Contact forces on a line: energy bounds for ABCD with masses 4 : 1 : 1 : 1

Particles on a continuous line, at zero total momentum, have H = Σpᵢ²/2mᵢ − Σgᵢⱼ δ(xᵢ − xⱼ), with ħ = 1, masses m_A = 4, m_B = 1, m_C = 1 and m_D = 1, and couplings g_AB = 3, g_AC = 1, g_AD = 0, g_BC = 3, g_BD = 2 and g_CD = 4. Bound the bottom E of the spectrum of ABCD, and test its stability.

Bounds given as decimals are rounded outwards (lower ones down, upper ones up), and decimal values of ε down. Percentages come from the printed numbers.

Pairs. If the kinetic energy is shared out as Σaᵢⱼpᵢⱼ², with pᵢⱼ conjugate to xᵢ − xⱼ, each attractive pair contributes at least −g²/4a. With μ the reduced mass, the naive a = 1/(6μ) drops the pairs' overall motion, and Hall and Post's a = (mᵢ + mⱼ)/(2μΣm) does not. Their optimized version also mixes spectators' momenta into each pᵢⱼ (particles are numbered alphabetically). Percentages are gaps to the best upper bound, relative to its size.
The attractive pairs AB, AC, BC, BD and CD get a = (5/24, 5/24, 1/3, 1/3, 1/3) and E ≥ −54/5 − 6/5 − 27/4 − 3 − 12 = −135/4 (116%), or a = (25/56, 25/56, 2/7, 2/7, 2/7) and E ≥ −126/25 − 14/25 − 63/8 − 7/2 − 14 = −1239/40 (98%). With p₁₂ = (p₁ − p₂)/2 + (1/24)(p₃ + p₄), p₁₃ = (p₁ − p₃)/2 + (5/32)p₂ − (1/16)p₄, p₂₃ = (p₂ − p₃)/2 + (2/17)p₁ − (3/34)p₄, p₂₄ = (p₂ − p₄)/2 + (7/40)p₁ and p₃₄ = (p₃ − p₄)/2 + (3/34)(p₁ + p₂), the shares can be a = (0.4825, 0.1669, 0.5579, 0.3878, 0.7759), rounded down, and E ≥ −17.93 (15%).

Orderings. Cut space into the orderings of the particles, and split each contact's g into shares y and y′ for the two orderings that meet there. In one ordering, give the particles numbers u that step up by y from left to right. Completing the squares |∂ᵢΨ + 2mᵢuᵢΨ|², with Σmu shifted to 0, absorbs those shares and leaves the energy ε = −2[Σmu² − (Σmu)²/Σm], so E ≥ min ε. One choice is y = g/2. Another is Barta's, 2mᵢuᵢ = −∂ᵢ ln ψ for ψ = exp(−Σκᵢⱼ|xᵢ − xⱼ|) with κ = μg, and then ε is ψ's local energy. Mirror images are counted together.
Here κ = 12/5 (AB), 4/5 (AC), 0 (AD), 3/2 (BC), 1 (BD) and 2 (CD).
ordering | ε for y = g/2 | 2mu from ψ | its ε
ABCD | −327/7 | −16/5, −1/10, 3/10, 3 | −5.83
ABDC | −258/7 | −16/5, −1/10, −1, 43/10 | −11.03
ACBD | −125/7 | −16/5, −27/10, 29/10, 3 | −13.63
ACDB | −178/7 | −16/5, −27/10, 1, 49/10 | −17.43
ADBC | −11 | −16/5, −3, 19/10, 43/10 | −16.83
ADCB | −167/7 | −16/5, −3, 13/10, 49/10 | −18.63
BACD | −118/7 | −49/10, 8/5, 3/10, 3 | −16.87
BADC | −87/7 | −49/10, 8/5, −1, 43/10 | −22.07
BCAD | −47/7 | −49/10, −13/10, 16/5, 3 | −18.63
BDAC | −17/7 | −49/10, −1, 8/5, 43/10 | −22.07
CABD | −14 | −43/10, −8/5, 29/10, 3 | −18.27
CBAD | −117/7 | −43/10, −19/10, 16/5, 3 | −16.83
Halving is limited by ABCD, where u = (0, 3/2, 3, 5) and E ≥ −2[145/4 − (19/2)²/7] = −327/7 (199%). Barta's choice is limited by BADC, and gives E ≥ −22.07 (41%).

Best shares. Maximizing min ε, with y + y′ ≥ g at each contact, is a convex problem, whose solution is rounded here. The last column compares its multipliers with the orderings' probabilities in the best one-term trial state, each rounded so that they add up to 1.
ordering | y | ε | probability
ABCD | 0.81, 0.57, 1.68 | −15.98 | 0.085 / 0.124
ABDC | 0.89, −0.07, 2.32 | −15.93 | 0.080 / 0.100
ACBD | −0.53, 2.43, 0.58 | −15.85 | 0.075 / 0.083
ACDB | −0.65, 1.96, 1.42 | −15.90 | 0.065 / 0.063
ADBC | −0.88, 2.07, 1.45 | −15.84 | 0.068 / 0.066
ADCB | −0.95, 2.04, 1.55 | −15.92 | 0.068 / 0.062
BACD | 2.19, 0.1, 1.67 | −15.85 | 0.118 / 0.113
BADC | 2.11, −0.51, 2.33 | −15.87 | 0.110 / 0.091
BCAD | 1.79, 0.9, 0.95 | −15.91 | 0.082 / 0.075
BDAC | 1.76, 0.51, 1.65 | −15.91 | 0.069 / 0.062
CABD | 1.53, 1.63, 0.24 | −15.89 | 0.092 / 0.081
CBAD | 1.21, 1.37, 0.88 | −15.93 | 0.088 / 0.080
So E ≥ −15.98, and with six decimals in y, E ≥ −15.90 (1.9%, 0.09 s).

Upper bounds. The state exp(−Σ c × gap between neighbours) is continuous if each rate c depends only on the two groups that the gap separates, and an ordering then has weight Π1/c, as does its mirror image.
Barta's ψ has c = 16/5 (A|BCD), 49/10 (B|ACD), 43/10 (C|ABD), 3 (D|ABC), 33/10 (AB|CD), 59/10 (AC|BD) and 31/5 (AD|BC), and the weighted mean of its unrounded ε gives E ≤ −14.92. Rates (4.1, 4.5, 4.2, 3.4, 4.1, 6.1, 6.2) give −15.42, and a sum of six such terms gives −15.61 (2.9 s).

Result. The same method bounds the fragments, whose energies are the break-up thresholds. For the whole cluster, −15.90 ≤ E ≤ −15.61. The thresholds obey E(BCD) ≥ −9.30, E(ABC) ≥ −7.94, E(CD) + E(AB) ≥ −7.60 and E(ABD) ≥ −5.03, and the rest are no lower than the last, so ABCD is stable by at least 6.3.